Temple and Schur bounds for Fe₄ as a sulfide-bridged cubane

All 4 sites are Fe²⁺ (s = 2). H = Σ J Sᵢ·Sⱼ over 6 bonds (model values, cm⁻¹):
J = 50 on 1–2, 2–3, 2–4, 3–4
J = 45 on 1–4
J = 40 on 1–3
Bound E(S), the lowest energy of total spin S, and find the ground state's spin.

Bounds are rounded outwards (lower ones down, upper ones up), and the squared elements w and the terms of Schur's sum are rounded up. Errors and differences come from the printed numbers.

With S(…) summing spins, H is H₀ = 40 S₁·S₃ + 45 S(1,3)·S₄ + 50 S(1,3,4)·S₂ plus V = 5 S₃·S₄. If S(1,3) and S(1,3,4) have spins a and b, H₀ has Kambe's levels ε = −2.5 a(a+1) − 2.5 b(b+1) + 25 S(S+1) − 525. Also 5 S₃·S₄ ≥ −5×2×(2 + 1) = −30.

By Weyl, a sector's nth level is at least its nth ε − 30; ρ is this bound for n = 2. Its first Kambe state has ⟨H⟩ = η ≥ E, where each bond of V adds J × projection factors × the dot product of the groups it joins. V's squared elements w to other states follow from 6j symbols, and only nonzero ones are listed. Temple gives E ≥ η − Σw/(ρ − η) if η < ρ. The Schur complement gives E ≥ L if L < ρ and Σ w/(ε − 30 − L) ≤ η − L.

S = 0, 5 multiplets: (a, b) = (4, 2) at ε = −590, (3, 2) at −570, (2, 2) at −555, (1, 2) at −545, …
  η = −590 + 5×(1/2)×(−10) = −615, and ρ = −600.
  To (3, 2) at −570: w = 5²×9/7 < 32.15
  Temple: E ≥ −615 − 32.15/15 ≥ −617.15.
  Schur: L = −616.91 works, as 32.15/16.91 ≤ 1.902 ≤ 1.91.

S = 1, 12 multiplets: (a, b) = (4, 3) at ε = −555, (4, 2) at −540, (3, 3) at −535, (3, 2) at −520, …
  η = −555 + 5×(1/2)×(−7) = −572.5, and ρ = −570.
  To (3, 3) at −535: w = 5²×75/28 < 66.97
  Temple: E ≥ −572.5 − 66.97/2.5 ≥ −599.29, worse than Weyl's −585.
  Schur: L = −577.76 works, as 66.97/12.76 ≤ 5.249 ≤ 5.26.

Diagonalization certifies −616.10536 ≤ E(0) ≤ −616.10535. Errors from that upper end, relative to η − E ≈ −615 + 616.10535 = 1.10535, with Schur and Ritz keeping the lowest Kambe states exactly:
  Weyl: ≥ −620 (352%)
  Temple: ≥ −617.15 (95%)
  1 state: ≥ −616.91 (73%), ≤ −615 (100%)
  2 states: ≥ −616.155 (4.5%), ≤ −616.035 (6.4%)
  3 states: ≥ −616.1079 (0.23%), ≤ −616.1014 (0.36%)
  4 states: ≥ −616.10553 (0.016%), ≤ −616.10511 (0.022%)
Second-order perturbation theory, −615 − 32.15/20 ≈ −616.61, is too low by 46% of η − E.

For other spins Weyl gives E(2) ≥ −505 from (4, 4), E(3) ≥ −380 from (4, 5), E(4) ≥ −210 from (4, 6), and no less for the rest. So S = 0 is lowest, by between −577.76 + 616.10535 = 38.34535 and −572.5 + 616.10536 = 43.60536 cm⁻¹.